Stacking of close-packed layers, with J₁, J₂, J₃ and K

An infinite stack of close-packed layers has each layer in position A, B or C, unlike the one below. Let σᵢ = +1 if the step to layer i is A→B, B→C or C→A, and −1 otherwise. The energy is the sum over i of w = −J₁σᵢ₋₁σᵢ − J₂σᵢ₋₂σᵢ − J₃σᵢ₋₃σᵢ − Kσᵢ₋₅σᵢ₋₄σᵢ₋₁σᵢ. Bound the least energy per layer, E₀, over all sequences, for (J₁, J₂, J₃, K) = (4, −3, −3, −3), (1, −1, −1, 3) and (−1, −2, −3, 1).

Call a layer h if its two neighbours have the same position, and c otherwise. Then σ changes sign exactly at the h layers, so the letters fix every term. A sequence is a walk v → v′ on 16 states, the last four symbols, and w(x) is the cost of appending x. For any function u, u(v′) − u(v) telescopes, so E₀ ≥ min [w + u(v′) − u(v)] over all steps. Any cycle's mean cost is an upper bound, and the best u reaches the minimum mean cycle.

For (4, −3, −3, −3), no step is cheaper than appending c to hcch, so E₀ ≥ −4 − 3 − 3 − 3 = −13. Howard's policy iteration chooses one step p from each state, at first the cheapest. It keeps the best cycle, reroutes the states that miss it, and solves u(v) = w − (cycle mean) + u(v′) along p. The next round takes the steps of least w + u(v′). The table gives each round's p, after rerouting, and its u.

v | w(c) | w(h) | p₁ | u₁ | p₂ | u₂ | p₃ | u₃
cccc | 5 | −5 | h | 2/3 | h | 2/3 | h | 2/3
ccch | −7 | 7 | c | −2/3 | c | −2/3 | c | −2/3
cchc | −1 | 1 | c | 0 | c | 0 | c | 0
cchh | −1 | 1 | c | 22 | c | 0 | c | 0
chcc | 5 | −5 | h | −16/3 | h | −16/3 | h | −16/3
chch | −7 | 7 | c | −20/3 | c | −20/3 | c | −20/3
chhc | −1 | 1 | c | 50/3 | h | −16/3 | h | −16/3
chhh | −1 | 1 | c | 16 | c | 6 | c | 16/3
hccc | −1 | 1 | c | 6 | c | 6 | c | 6
hcch | −13 | 13 | c | −20/3 | c | −20/3 | c | −20/3
hchc | −7 | 7 | c | −6 | c | −6 | c | −6
hchh | −7 | 7 | c | 16 | c | −6 | c | −6
hhcc | −1 | 1 | c | 34/3 | h | 2/3 | h | 2/3
hhch | −13 | 13 | c | −38/3 | c | −38/3 | c | −38/3
hhhc | −7 | 7 | c | 32/3 | h | 2/3 | c | 0
hhhh | −7 | 7 | c | 10 | c | 0 | c | −2/3

Gaps are relative to the full range of the energy per layer, from the minimum to the maximum mean cycle, 40/3.
Round 1: repeating (chc) = 6H gives E₀ ≤ −19/3. The worst step, chhc → hhch, gives E₀ ≥ 1 − 38/3 − 50/3 = −85/3, a gap of 165%.
Round 2: repeating (chc) = 6H gives E₀ ≤ −19/3. The worst step, hhhc → hhcc, gives E₀ ≥ −7 + 2/3 − 2/3 = −7, a gap of 5.0%.
Round 3: repeating (chc) = 6H gives E₀ ≤ −19/3. Take u = u₃. Then no excess Δ = w + u(v′) − u(v) + 19/3 is negative:

v | u | Δ(c) | Δ(h)
cccc | 2/3 | 34/3 | 0
ccch | −2/3 | 0 | 14
cchc | 0 | 0 | 2/3
cchh | 0 | 0 | 38/3
chcc | −16/3 | 68/3 | 0
chch | −20/3 | 0 | 14
chhc | −16/3 | 34/3 | 0
chhh | 16/3 | 0 | 4/3
hccc | 6 | 0 | 2/3
hcch | −20/3 | 0 | 26
hchc | −6 | 0 | 38/3
hchh | −6 | 0 | 74/3
hhcc | 2/3 | 32/3 | 0
hhch | −38/3 | 0 | 26
hhhc | 0 | 0 | 2/3
hhhh | −2/3 | 0 | 40/3

Δ vanishes along hcch → cchc → chcc → hcch, which repeats (cch), the polytype 6H with layers ABCACB, so E₀ = (J₂ + 3J₃ + K − J₁)/3 = −19/3. No other cycle ties. A cheapest fault, …(cch) chcch (cch)…, pays 2/3 on cchc → chch. Now vary J₃ alone. As E₀ is concave, certificates at the crossings and limits (not shown) prove the whole table.

a ground state | E₀ | range
(cch) = 6H | (3J₃ − 10)/3 | J₃ ≤ −8/3
(cchch) = 15R | (3J₃ − 22)/5 | −8/3 ≤ J₃ ≤ −1/6
(cchchhch) = 8H | −9/2 | −1/6 ≤ J₃ ≤ 17/6
(chchh) = 10H | (−14 − 3J₃)/5 | 17/6 ≤ J₃ ≤ 16/3
(chh) = 9R | (−2 − 3J₃)/3 | J₃ ≥ 16/3

For (1, −1, −1, 3), no step is cheaper than appending c to ccch, so E₀ ≥ −1 − 1 − 1 − 3 = −6.

v | w(c) | w(h) | p₁ | u₁ | p₂ | u₂
cccc | −2 | 2 | h | 6 | h | 6
ccch | −6 | 6 | c | 0 | c | 0
cchc | −4 | 4 | c | 2 | c | 2
cchh | −4 | 4 | c | 6 | c | 6
chcc | −2 | 2 | c | 2 | c | 2
chch | −6 | 6 | c | 6 | c | 6
chhc | −4 | 4 | c | 6 | c | 6
chhh | −4 | 4 | c | 14 | c | 12
hccc | 4 | −4 | h | 0 | h | 0
hcch | 0 | 0 | c | 6 | c | 6
hchc | 2 | −2 | c | 8 | c | 8
hchh | 2 | −2 | h | 16 | c | 12
hhcc | 4 | −4 | h | 6 | h | 6
hhch | 0 | 0 | c | 12 | c | 12
hhhc | 2 | −2 | h | 14 | c | 12
hhhh | 2 | −2 | c | 20 | c | 18

Gaps are relative to the full range, 15/2.
Round 1: repeating (ccch) = 8H gives E₀ ≤ −4. The worst step, hchh → chhc, gives E₀ ≥ 2 + 6 − 16 = −8, a gap of 53%.
Round 2: repeating (ccch) = 8H gives E₀ ≤ −4. Take u = u₂. Then no excess Δ = w + u(v′) − u(v) + 4 is negative:

v | u | Δ(c) | Δ(h)
cccc | 6 | 2 | 0
ccch | 0 | 0 | 16
cchc | 2 | 0 | 12
cchh | 6 | 0 | 14
chcc | 2 | 0 | 10
chch | 6 | 0 | 16
chhc | 6 | 0 | 14
chhh | 12 | 0 | 14
hccc | 0 | 14 | 0
hcch | 6 | 0 | 4
hchc | 8 | 0 | 0
hchh | 12 | 0 | 2
hhcc | 6 | 2 | 0
hhch | 12 | 0 | 4
hhhc | 12 | 0 | 2
hhhh | 18 | 0 | 2

Δ vanishes along chch → hchc → chch, which repeats (ch), the polytype 4H with layers ABCB, so E₀ = J₂ − K = −4. The only other such cycle, (ccch) = 8H, shares no state with it, so there is no residual entropy. Now vary J₃ alone.

a ground state | E₀ | range
(h) = 2H | J₃ − 1 | J₃ ≤ −5
(ccch) = 8H | (J₃ − 7)/2 | −5 ≤ J₃ ≤ −1
(ch) = 4H | −4 | −1 ≤ J₃ ≤ 1
(c) = 3C | −3 − J₃ | J₃ ≥ 1

For (−1, −2, −3, 1), no step is cheaper than appending h to hccc, so E₀ ≥ −1 − 2 − 3 − 1 = −7.

v | w(c) | w(h) | p₁ | u₁
cccc | 5 | −5 | h | −4
ccch | −5 | 5 | c | −2
cchc | −1 | 1 | c | 0
cchh | 1 | −1 | c | 2
chcc | 5 | −5 | h | −2
chch | −5 | 5 | c | 0
chhc | −1 | 1 | c | −2
chhh | 1 | −1 | c | 4
hccc | 7 | −7 | h | −6
hcch | −3 | 3 | c | 0
hchc | 1 | −1 | c | 2
hchh | 3 | −3 | h | 4
hhcc | 7 | −7 | h | −4
hhch | −3 | 3 | c | 2
hhhc | 1 | −1 | c | 0
hhhh | 3 | −3 | c | 6

Round 1: repeating (chc) = 6H gives E₀ ≤ −3. Take u = u₁. Then no excess Δ = w + u(v′) − u(v) + 3 is negative:

v | u | Δ(c) | Δ(h)
cccc | −4 | 8 | 0
ccch | −2 | 0 | 12
cchc | 0 | 0 | 4
cchh | 2 | 0 | 4
chcc | −2 | 4 | 0
chch | 0 | 0 | 12
chhc | −2 | 0 | 8
chhh | 4 | 0 | 4
hccc | −6 | 12 | 0
hcch | 0 | 0 | 8
hchc | 2 | 0 | 0
hchh | 4 | 0 | 0
hhcc | −4 | 8 | 0
hhch | 2 | 0 | 8
hhhc | 0 | 0 | 4
hhhh | 6 | 0 | 0

Δ vanishes along hhhh → hhhh, which repeats (h), the polytype 2H with layers AB, so E₀ = J₁ − J₂ + J₃ − K = −3. The only other such cycles, (ch) = 4H and (cch) = 6H, share no state with it or each other, so there is no residual entropy. Now vary K alone.

a ground state | E₀ | range
(cchchhch) = 8H | K − 1 | K ≤ −9/2
(cchch) = 15R | (3K − 14)/5 | −9/2 ≤ K ≤ −2
(cch) = 6H | (K − 10)/3 | −2 ≤ K ≤ 1
(h) = 2H | −2 − K | K ≥ 1